How a Zeeman field on H polarizes the rest of HCBr

HCBr lies in the yz plane, with z pointing from C to Br and H on the +y side. It has C–H = 1.12 Å, C–Br = 1.87 Å and ∠HCBr = 101°. Ĥ is the Coulomb Hamiltonian of 12 electrons (30 more are frozen) in 9 orbitals: 12a′² 13a′² 14a′² 15a′² 5a″² 16a′² of Hartree–Fock (RHF) in cc-pVDZ, and the 3 virtual combinations closest to the STO-3G space. Its rounded integrals define a finite-basis problem, not the continuum one. Energies are in Eh, with totals counted from E(RHF) = −2610.707 Eh. The Fock levels are 12a′ −1.087 (72% on Br), 13a′ −0.833 (46% on C), 14a′ −0.566 (43% on C), 15a′ −0.473 (64% on Br), 5a″ −0.457 (91% on Br), 16a′ −0.376 (49% on Br), 6a″ 0.127 (91% on C), 17a′ 0.304 (59% on C) and 18a′ 0.561 (53% on H). Percentages are uncertified weights of orbitals on atoms and, below, of vectors in excitations i → a of the RHF determinant (only the largest are listed).

ψ is the lowest of 1316 ¹A′ states (in Cs), with energy E₀. Let O_b be the valence spin S_z on atom b, in Löwdin-orthogonalized projections of the valence STO-3G functions. Adding −εO_a to Ĥ, where a is H, changes ⟨O_b⟩ by εR_b to first order. Bound R_b, first when b is Br. Bounds are rounded outwards. Widths are taken from the printed bounds; other table entries, intermediate steps and diagnostics use unrounded values.

As an exception, the self-response's ratio to the uncoupled one comes from the printed numbers. Its range is rounded outwards.

R_b = 2⟨f|K⁻¹|g⟩, where K = Ĥ − E₀, and f and g are O_aψ and O_bψ, both triplets. An untimed diagonalization, then verified, supplies ψ and the gap in K ⪰ Δ for each symmetry in which f has a part:
symmetry | states | lowest state | Δ | f consists of | ‖f‖ | ‖g‖ | ⟨f, g⟩
³A′ | 1680 | 87% 5a″ → 6a″ | 0.228 | 43% 13a′ → 18a′ and 33% 14a′ → 18a′ | 0.385 | 0.4492 | 0.0037

For any x and y, with residuals r = f − Kx and s = g − Ky, J = ⟨f, y⟩ + ⟨x, s⟩ is off by ⟨r|K⁻¹|s⟩. As ‖2K⁻¹ − 1/Δ‖ ≤ 1/Δ, R_b lies in 2J + (⟨r, s⟩ ± ‖r‖‖s‖)/Δ (Barnsley–Robinson). With x = y = 0 this is (0.003689 ± 0.3850×0.4492)/0.228 ≈ [−0.75, 0.78]. Taking x = f/ω, with f's mean excitation energy ω = 0.646, and y likewise, gives 0.0273 + (−0.0001299 ± 0.1058×0.2476)/0.228 ≈ [−0.09, 0.15]. Later rows make J stationary in larger spaces: the span of O_cψ over all atoms c, or excitations of the determinant. Widths are relative to the uncertified R_b = 0.0340.
x and y | dimension | ms | 2J | centre shift | ± | R_b | relative width | R_a
x = y = 0 | 0 | 9 | 0 | 0.016 | 0.758 | [−0.75, 0.78] | 4500% | [0.00, 1.30]
x ∝ f, y ∝ g | 1 | 13 | 0.027 | −0.001 | 0.115 | [−0.09, 0.15] | 706% | [0.458, 0.557]
span of all O_cψ | 2 | 12 | 0.027 | 0.005 | 0.115 | [−0.09, 0.15] | 706% | [0.458, 0.557]
singles | 11 | 26 | 0.023 | 0.031 | 0.388 | [−0.34, 0.45] | 2320% | [0.42, 0.83]
up to doubles | 107 | 26 | 0.024 | 0.035 | 0.309 | [−0.25, 0.37] | 1820% | [0.42, 0.83]
up to triples | 502 | 32 | 0.0334 | 0.0035 | 0.03 | [0.007, 0.067] | 176% | [0.484, 0.514]
up to quadruples | 1147 | 77 | 0.0339 | 0.001 | 0.0058 | [0.029, 0.041] | 35% | [0.4866, 0.4939]
up to quintuples | 1590 | 130 | 0.0340283 | −0.0000005 | 0.0000157 | [0.034012, 0.034044] | 0.094% | [0.487281, 0.487303]

The 2 vectors made from the correlated ψ give an interval 2.6 times narrower than the 107 excitations of the determinant.

For all atoms, beside the uncertified sum over uncoupled RHF orbitals:
b | bonds from H | ⟨f, g⟩ | uncoupled | x ∝ f, y ∝ g | span of all O_cψ | up to quintuples | first of all the trial spaces to fix the sign
H | 0 | 0.1482 | 0.199 | [0.458, 0.557] | [0.458, 0.557] | [0.487281, 0.487303] | x ∝ f, y ∝ g
C | 1 | −0.1519 | −0.196 | [−0.68, −0.41] | [−0.67, −0.41] | [−0.521339, −0.521301] | x ∝ f, y ∝ g
Br | 2 | 0.0037 | −0.003 | [−0.09, 0.15] | [−0.09, 0.15] | [0.034012, 0.034044] | up to triples

The signs provably alternate with the number of bonds. The uncoupled estimate has the wrong sign at Br. By the best bounds on R_a, the self-response is 2.44 to 2.45 times the uncoupled one.